The spatial extent of trans-diphosphene from energy bounds alone

trans-Diphosphene, HPPH, is a chain H–P–P–H with dihedral angle τ (0° is cis), with its middle bond along z, lying in the yz plane when planar. It has P–H = 1.44 Å, P–P = 2.04 Å, ∠HPP = 94° and τ = 180°. Ĥ is the Coulomb Hamiltonian of 10 electrons (22 more are frozen) in 9 orbitals: 5bu² 6bu² 6ag² 7ag² 2au² of Hartree–Fock (RHF) in cc-pVDZ, and the 4 virtual combinations closest to the STO-3G space. Its rounded integrals define a finite-basis problem, not the continuum one. Energies are in mEh, with totals counted from E(RHF) = −682.612 Eh. The Fock levels are 5bu −715 (68% on P), 6bu −489 (82% on P), 6ag −477 (59% on P), 7ag −366 (92% on P), 2au −352 (100% on P), 2bg 105 (100% on P), 7bu 342 (81% on P), 8ag 433 (61% on P) and 8bu 442 (69% on P). Percentages are uncertified weights of orbitals on sets of like atoms and, below, of vectors in excitations i → a of the RHF determinant (only the largest are listed).

ψ is the lowest of 1402 ¹Ag states (in C₂h), and A is the spatial extent, Σr² over the 10 active electrons, about the centre of nuclear charge (in a₀²). Operators are projected on these states. Enclose ⟨A⟩ in ψ from the concavity of the lowest energy of Ĥ + λA, using a sharp floor under the second level and these trial states, found anew at each λ in fixed orbitals: configuration interaction truncated by excitation rank. Bounds are rounded outwards. Widths are taken from the printed bounds; other table entries, intermediate steps and diagnostics use unrounded values.

As exceptions, the worked example's bounds on ⟨A⟩, its δ, each λ* and ratios quoted in the text come from the printed numbers. The Ritz bound U is rounded up, and Temple's L down.

Shell by shell, RHF gives 2×10.846 (5bu) + 2×10.577 (6bu) + 2×10.557 (6ag) + 2×12.473 (7ag) + 2×8.934 (2au) ≈ 106.77. A's spectrum lies between A₋ = 74.1 and A₊ = 123.8. With ψ as a trial state, the lowest ¹Ag level of Ĥ + λ(A − 106.8) obeys E₀(λ) ≤ E₀(0) + λ(⟨A⟩ − 106.8). So ⟨A⟩ is enclosed by a Ritz bound U ≥ E₀(0) and Temple's L = E − σ²/(β − E) ≤ E₀(±λ), where E and σ are a trial state's mean energy and spread. β is the second level (at λ = 0, 85% 7ag² → 2bg²) rounded down, and is proved by an untimed Cholesky factorization after lifting the lowest state. λ is in mEh per a₀².

CISDT (286 functions) has U = −70.3. At λ = 10, L = −82.15 − 84.723²/(252 + 82.15) ≈ −103.7, so ⟨A⟩ ≥ 106.8 + (−103.7 + 70.3)/10 ≈ 103.4. At λ = −10, L = −75.23 − 76.795²/(384 + 75.23) ≈ −88.1, so ⟨A⟩ ≤ 106.8 + (−70.3 + 88.1)/10 ≈ 108.6.
λ | E | σ | β | L | ⟨A⟩
−50 | −240.1 | 71.4 | 293 | −249.7 | ≤ 110.4
−20 | −95.7 | 70.4 | 384 | −106.1 | ≤ 108.6
−10 | −75.2 | 76.8 | 384 | −88.1 | ≤ 108.6
−5 | −70.8 | 79.8 | 372 | −85.2 | ≤ 109.8
−2 | −70.0 | 81.3 | 353 | −85.7 | ≤ 114.5
0 | −70.4 | 82.2 | 338 | −86.9 | –
2 | −71.3 | 82.9 | 322 | −88.9 | ≥ 97.5
5 | −74.1 | 83.8 | 297 | −93.1 | ≥ 102.2
10 | −82.1 | 84.7 | 252 | −103.7 | ≥ 103.4
20 | −111.5 | 84.9 | 149 | −139.2 | ≥ 103.3
50 | −309.4 | 105 | −258 | −525.5 | ≥ 97.6

Summed over excited states, the uncertified curvature −E₀″(0) is χ = 2×2.82²/533 (59% 6bu → 7bu) + 2×3.18²/628 (31% 6ag → 8ag) + 2×1.59²/641 (43% 6ag² → 2bg²) + 2×4.65²/825 (47% 5bu → 8bu) + … ≈ 0.165. If the uncertainty δ = U − L(0) = 16.6 and χ stayed constant, ±λ would give a width of 2δ/λ + χλ, which is least, 4.7, at λ* = √(33.2/0.165) ≈ 14. Of the actual 5.2, rounding aside, about 54% comes from the errors of L, 32% from curvature and the rest from the error of U. Upper bounds E cannot replace L: doing so at λ = ±0.2 would claim [106.454, 106.487], and miss the true 106.427.

For each trial space, trying round λ in a range set by λ*, the excitation gap and A's spread, and with the width in units of 0.345, the distance from RHF's 106.772 to the uncertified true 106.427:
trial | dimension | ms each | δ | λ* | best λ tried | lower | upper | width
RHF | 1 | <0.1 | 230 | 53 | 10, −20 | A₋ | 121 | 140
CISD | 72 | 0.6 | 19 | 15 | ±10 | 102.9 | 109.3 | 19
CISDT | 286 | 4 | 17 | 14 | ±10 | 103.4 | 108.6 | 15
CISDTQ | 734 | 51 | 0.62 | 2.7 | ±2 | 105.94 | 106.90 | 2.8
CISDTQ5 | 1138 | 160 | 0.39 | 2.2 | ±2 | 106.04 | 106.78 | 2.1
CISDTQ56 | 1351 | 220 | 0.0046 | 0.24 | ±0.2 | 106.386 | 106.467 | 0.23

From CISDT to CISDTQ56, δ shrinks 3700-fold and the width 64-fold. The RHF value, 106.7717, is first excluded by CISDTQ56, and that proves that correlation in this space lowers ⟨A⟩ by 0.304 to 0.386 a₀². Of the uncertified shift, −0.345, changes of occupation (chiefly 6ag −0.028, 2au −0.073, 2bg +0.080, 7bu +0.031 and 8ag +0.022) supply −0.201. The other −0.144 is off-diagonal, A_pq times the density matrix, with its largest terms from 5bu–8bu (2×3.86×(−0.0212) ≈ −0.16), 6bu–7bu (2×3.10×(−0.0152) ≈ −0.094) and 7ag–8ag (2×1.83×0.0181 ≈ 0.066).

Varying P–P, with new orbitals but λ kept near its best value above, CISDTQ56 gives:
P–P | RHF value | β − U | δ | λ | lower | upper
1.80 Å | 98.57 | 463 | 0.0018 | ±0.2 | 98.318 | 98.365
2.04 Å | 106.77 | 412 | 0.0046 | ±0.2 | 106.386 | 106.467
2.40 Å | 120.01 | 311 | 0.019 | ±0.5 | 119.30 | 119.50
2.80 Å | 137.1 | 218 | 0.071 | ±0.5 | 135.89 | 136.33
3.30 Å | 162.95 | 151 | 0.22 | ±1 | 160.96 | 161.86

So ⟨A⟩ rises at each step from 1.80 Å to 3.30 Å.